Temple's bound by hand for the lowest S level of charges −1, −1, +3 with masses 4, 1, 16

Particles 1, 2 and 3 have charges −1, −1, +3 and masses 4, 1, 16, and move in continuous space. With ħ = 1,
H = p₁²/8 + p₂²/2 + p₃²/32 − 3/r₁ − 3/r₂ + 1/r₁₂,
where r₁ and r₂ are measured from particle 3 and p₃ = −p₁ − p₂.
The S sector has L = 0 and even parity. Its continuum starts at E∞ = −14.4, the 1s energy of the pair (1, 3), whose reduced mass is 3.2. Enclose its lowest level E₁ with a single exponential, relative to the binding energy B = E∞ − E₁.

Bounds are rounded outwards (lower ones down, upper ones up). Gaps and the final percentages come from the printed numbers.

Removing the recoil. Particle 3's kinetic energy and a share of particle 1's attraction form a hydrogenic problem, so p₃²/32 − 0.6/r₁ ≥ −16 × 0.6²/2. That leaves an atom with a fixed centre:
H ≥ H′ = p₁²/8 + p₂²/2 − 2.4/r₁ − 3/r₂ + 1/r₁₂ − 2.88

The next level. Removing the positive term 1/r₁₂ lowers the first levels to −18.9 (1s1s), −15.525 (1s2s) and −14.9 (1s3s). On 1s1s and 1s2s, r₁₂ has the matrix D ≈ [0.5300, −0.1803; −0.1803, 2.008], and by Cauchy–Schwarz 1/r₁₂ is at least the operator that is D⁻¹ on them and 0 elsewhere (Bazley's projection). Adding D⁻¹ to their energies gives [−16.9538, 0.1748; 0.1748, −15.0113], with eigenvalues −16.969 and −14.996. 1s3s and the higher states stay put, so, rounding down, E₂ ≥ −15. With no level in between, (H − E₁)(H + 15) ≥ 0, which is Temple's E₁ ≥ ⟨H⟩ − σ²/(−15 − ⟨H⟩) for a state with ⟨H⟩ < −15 and variance σ².

An uncorrelated function. Take φ = exp(−9.6r₁ − 2r₂), with θᵢ the angle at particle i:
Hφ/φ = −16.525 − 0.875/r₂ + 1/r₁₂ − 1.2 cos θ₃.
Here ⟨1/r₂⟩ = 2, ⟨1/r₁₂⟩ = 46128/24389 and ⟨cos θ₃⟩ = 0, so ⟨H⟩ ≈ −16.5250 − 1.7500 + 1.8913 = −16.3837, which rounds up to −16.383. Also ⟨1/r₁₂²⟩ ≈ 6.633, ⟨1/r₂²⟩ = 8, ⟨1/(r₂r₁₂)⟩ = 5088/841, ⟨cos² θ₃⟩ = 1/3 and ⟨cos θ₃/r₁₂⟩ = 5760/24389. The covariances of 1/r₂, 1/r₁₂ and cos θ₃ are
[4.00, 2.27, 0; 2.27, 3.06, 0.236; 0, 0.236, 0.333].
Weighted by the coefficients in Hφ/φ, the diagonal gives 3.063 + 3.060 + 0.480 and the cross terms −4.539, so σ² ≈ 2.064. Subtracting 2.064/1.383 gives −17.876 ≤ E₁ ≤ −16.383.

A correlated function. Take φ = exp(−9.6r₁ − 2.4r₂ + 0.25r₁₂):
Hφ/φ ≈ −17.4991 − 0.45/r₂ + 0.6875/r₁₂ + 0.6 cos θ₁ + 0.6 cos θ₂ − 1.44 cos θ₃.
Here ⟨1/r₂⟩ ≈ 2.1653, ⟨1/r₁₂⟩ ≈ 2.0035, ⟨cos θ₁⟩ ≈ 0.23474, ⟨cos θ₂⟩ ≈ 0.93895 and ⟨cos θ₃⟩ ≈ −0.024452, so ⟨H⟩ ≈ −17.4991 − 0.9744 + 1.3774 + 0.1408 + 0.5634 + 0.0352 = −16.3567, which rounds up to −16.356. The covariances of 1/r₂, 1/r₁₂, cos θ₁, cos θ₂ and cos θ₃ are
[4.779, 2.512, 0.2617, −0.1814, 0.004723; 2.512, 3.324, −0.03593, −0.1437, 0.2617; 0.2617, −0.03593, 0.3173, −0.01497, −0.2961; −0.1814, −0.1437, −0.01497, 0.02430, −0.01889; 0.004723, 0.2617, −0.2961, −0.01889, 0.3320].
Weighted by the coefficients in Hφ/φ, the diagonal gives 0.968 + 1.571 + 0.114 + 0.009 + 0.688 and the cross terms −1.724, so σ² ≈ 1.626. Subtracting 1.626/1.356 gives −17.556 ≤ E₁ ≤ −16.356.

For scale, a separate calculation with 91 Hylleraas terms gives −16.40448 ≤ E₁ ≤ −16.40408, whose upper end gives B ≈ 2.00. These are several choices of exp(−αr₁ − βr₂ + γr₁₂), some tuned on a coarse grid:
choice | α, β, γ | E₁ ≤ | σ² | E₁ ≥ | gap/B
hydrogenic | 9.6, 48/17, 0 | −16.070 | 4.98 | −20.73 | 2.3
tuned for ⟨H⟩ at γ = 0 | 9.6, 2, 0 | −16.383 | 2.064 | −17.876 | 0.75
tuned for Temple at γ = 0 | 9.6, 2, 0 | −16.383 | 2.064 | −17.876 | 0.75
tuned for ⟨H⟩ | 9.6, 2, 0 | −16.383 | 2.064 | −17.876 | 0.75
tuned for Temple | 9.6, 2.4, 0.25 | −16.356 | 1.626 | −17.556 | 0.60
exact cusps | 9.6, 48/17, 0.8 | −16.236 | 4.107 | −19.56 | 1.7

One more term, ψ = (1 + t f) exp(−9.6r₁ − 2.4r₂ + 0.25r₁₂), with t chosen for the lower bound:
f | t | E₁ ≤ | σ² | E₁ ≥ | gap/B
r₁₂² | −0.13 | −16.321 | 1.408 | −17.387 | 0.53
r₁r₂ cos θ₃ | 0.55 | −16.387 | 0.876 | −17.019 | 0.32
(r₁ − r₂)² | 0.049 | −16.363 | 1.57 | −17.515 | 0.58
r₂² | 0.56 | −16.256 | 1.2561 | −17.257 | 0.50
The table leaves out f = r₁₂, r₁r₂, r₁, r₂ and (r₁₂ − r₂), each of which removes under 3% of the lower bound's error. For f = r₁r₂ cos θ₃, in Lehmann's form, E₁ ≥ −15 + ‖(H + 15)ψ‖²/⟨ψ|H + 15|ψ⟩ ≈ −15 − (3.4663 − 2.4135t + 2.1671t²)/(1.3566 + 0.11030t − 0.10824t²), which at t = 0.55 is at least −17.019.

Measured from −16.40408, that function's upper bound is 0.85% of B higher and its lower bound 31% lower, against 120% without repulsion. Bazley's small matrix itself gives E₁ ≥ −16.97, which is 28% lower, and so beats every Temple bound from these one- and two-term functions.